Four estimates tested against bounds for the Ising model in a tilted field on an open chain of three sites

The bonds ⟨ij⟩ are 1–2, 2–3. With Pauli matrices, H = Σ J ZᵢZⱼ − Σ h Xᵢ − Σ b Zᵢ. On which side of the lowest eigenvalue E₀ do the usual estimates from three moments of a state φ fall?
  (a) J = 1; h = 1; b = 1; φ is built from a configuration of lowest energy
  (b) J = 1; h = 4 on site 2 and 1 elsewhere; b = 3; φ is built from a configuration of lowest energy
  (c) J = 2; h = 3; b = 2; φ is built from a configuration of lowest energy

Bounds are rounded outwards (lower ones down, upper ones up), while estimates and Ritz values are rounded to the nearest. Percentages come from the rounded numbers as printed.

(a) No off-diagonal element is positive, so by Perron–Frobenius some ground state is nonnegative and has every symmetry. Up to the site permutation (1 3), the amplitudes (with their weights) are ψ₁ on ↑↑↑ (1), ψ₂ on ↓↑↑ (2), ψ₃ on ↑↓↑ (1), ψ₄ on ↓↓↑ (2), ψ₅ on ↓↑↓ (1), ψ₆ on ↓↓↓ (1). The weight w counts the configurations that share an amplitude. H is symmetric for the squared norm Σ wψ², and ⟨H⟩ = Σ wψ(Hψ)/Σ wψ². On the amplitudes, H acts as
  (Hψ)₁ = −ψ₁ − 2ψ₂ − ψ₃
  (Hψ)₂ = −ψ₁ − ψ₂ − ψ₄ − ψ₅
  (Hψ)₃ = −ψ₁ − 3ψ₃ − 2ψ₄
  (Hψ)₄ = −ψ₂ − ψ₃ + ψ₄ − ψ₆
  (Hψ)₅ = −2ψ₂ − ψ₅ − ψ₆
  (Hψ)₆ = −2ψ₄ − ψ₅ + 5ψ₆

φ = (0, 0, 1, 0, 0, 0) has Hφ = (−1, 0, −3, −1, 0, 0) and H²φ = (4, 2, 12, 2, 0, 2). Its means of H, H² and H³ are −3, 12, −44, so its energy is η = −3, with variance σ² = 3 and third central moment κ = 10. In the span of φ and Hφ, the Ritz values are η + y ± √(y² + σ²) with y = κ/(2σ²), here −4/3 ± √(25/9 + 3) ≈ −3.737, 1.070, and φ's squared overlap with the lower state is p = [1 + y/√(y² + σ²)]/2 ≈ 0.847.

For any positive ψ, the lowest level is a weighted average of the entry-by-entry ratios Hψ/ψ, as the overlap of ψ with that nonnegative ground state shows. So the least ratio is a lower bound (Barta), while ⟨H⟩ is an upper bound. ψ = (31, 20, 56, 16, 15, 6) gives Hψ = (−127, −82, −231, −66, −61, −17), with ratios of about −4.10, −4.1, −4.125, −4.125, −4.07, −2.83. The least gives E₀ ≥ −33/8 = −4.125, and ⟨H⟩ = (−3937 − 3280 − 12936 − 2112 − 915 − 102)/(961 + 800 + 3136 + 512 + 225 + 36) = −1663/405 ≤ −4.1061.

Hence −4.125 ≤ E₀ ≤ −4.1061, a gap of 1.7% of the trial energy's depth below the best unsymmetrized configuration (at −3). Numerically (uncertified) E₀ ≈ −4.1076, so the lower bound has 92% of the slack.

Set against that enclosure, the estimates from φ (with the Ritz values and p unrounded) are
  Weinstein, η − σ: −4.732, below E₀
  Temple, η − σ²/(β − η) with the upper Ritz value for β: −3.737, above E₀
  Davidson, which multiplies the lower Ritz value's gain on η by 2 − p: −3.850, above E₀
  connected moments, η − σ⁴/κ: −3.900, above E₀
Temple's formula has returned the lower Ritz value, an upper bound: it needs a β that is at most the second level.

(b) Now
  (Hψ)₁ = −7ψ₁ − 2ψ₂ − 4ψ₃
  (Hψ)₂ = −ψ₁ − 3ψ₂ − 4ψ₄ − ψ₅
  (Hψ)₃ = −4ψ₁ − 5ψ₃ − 2ψ₄
  (Hψ)₄ = −4ψ₂ − ψ₃ + 3ψ₄ − ψ₆
  (Hψ)₅ = −2ψ₂ + ψ₅ − 4ψ₆
  (Hψ)₆ = −2ψ₄ − 4ψ₅ + 11ψ₆

φ = (1, 0, 0, 0, 0, 0) has Hφ = (−7, −1, −4, 0, 0, 0) and H²φ = (67, 10, 48, 8, 2, 0). Its means of H, H² and H³ are −7, 67, −681, so η = −7, with σ² = 18 and κ = 40. The Ritz values are −53/9 ± √(100/81 + 18) ≈ −10.275, −1.503, and p ≈ 0.627.

ψ = (57, 12, 44, 7, 3, 2) gives Hψ = (−599, −124, −462, −73, −29, −4), with ratios of about −10.51, −10.33, −10.5, −10.43, −9.67, −2. The least gives E₀ ≥ −599/57 ≥ −10.5088, and ⟨H⟩ = (−34143 − 2976 − 20328 − 1022 − 87 − 8)/(3249 + 288 + 1936 + 98 + 9 + 4) ≤ −10.4878.

Hence −10.5088 ≤ E₀ ≤ −10.4878, a gap of 0.60% of the trial energy's depth below the best unsymmetrized configuration (at −7). Numerically E₀ ≈ −10.4913, so the lower bound has 83% of the slack.

Set against that enclosure, the estimates from φ (with the Ritz values and p unrounded) are
  Weinstein: −11.243, below E₀
  Temple: −10.275, above E₀
  Davidson: −11.497, below E₀
  connected moments: −15.100, below E₀

(c) Now
  (Hψ)₁ = −2ψ₁ − 6ψ₂ − 3ψ₃
  (Hψ)₂ = −3ψ₁ − 2ψ₂ − 3ψ₄ − 3ψ₅
  (Hψ)₃ = −3ψ₁ − 6ψ₃ − 6ψ₄
  (Hψ)₄ = −3ψ₂ − 3ψ₃ + 2ψ₄ − 3ψ₆
  (Hψ)₅ = −6ψ₂ − 2ψ₅ − 3ψ₆
  (Hψ)₆ = −6ψ₄ − 3ψ₅ + 10ψ₆

φ = (0, 0, 1, 0, 0, 0) has Hφ = (−3, 0, −6, −3, 0, 0) and H²φ = (24, 18, 63, 12, 0, 18). Its means of H, H² and H³ are −6, 63, −522, so η = −6, with σ² = 27 and κ = 180. The Ritz values are −8/3 ± √(100/9 + 27) ≈ −8.840, 3.507, and p ≈ 0.770.

ψ = (39, 30, 53, 22, 25, 10) gives Hψ = (−417, −318, −567, −235, −260, −107), with ratios of about −10.69, −10.6, −10.70, −10.68, −10.4, −10.7. The least gives E₀ ≥ −107/10 = −10.7, and ⟨H⟩ = (−16263 − 19080 − 30051 − 10340 − 6500 − 1070)/(1521 + 1800 + 2809 + 968 + 625 + 100) ≤ −10.6486.

Hence −10.7 ≤ E₀ ≤ −10.6486, a gap of 1.1% of the trial energy's depth below the best unsymmetrized configuration (at −6). Numerically E₀ ≈ −10.6499, so the lower bound has 97% of the slack.

Set against that enclosure, the estimates from φ (with the Ritz values and p unrounded) are
  Weinstein: −11.196, below E₀
  Temple: −8.840, above E₀
  Davidson: −9.493, above E₀
  connected moments: −10.050, above E₀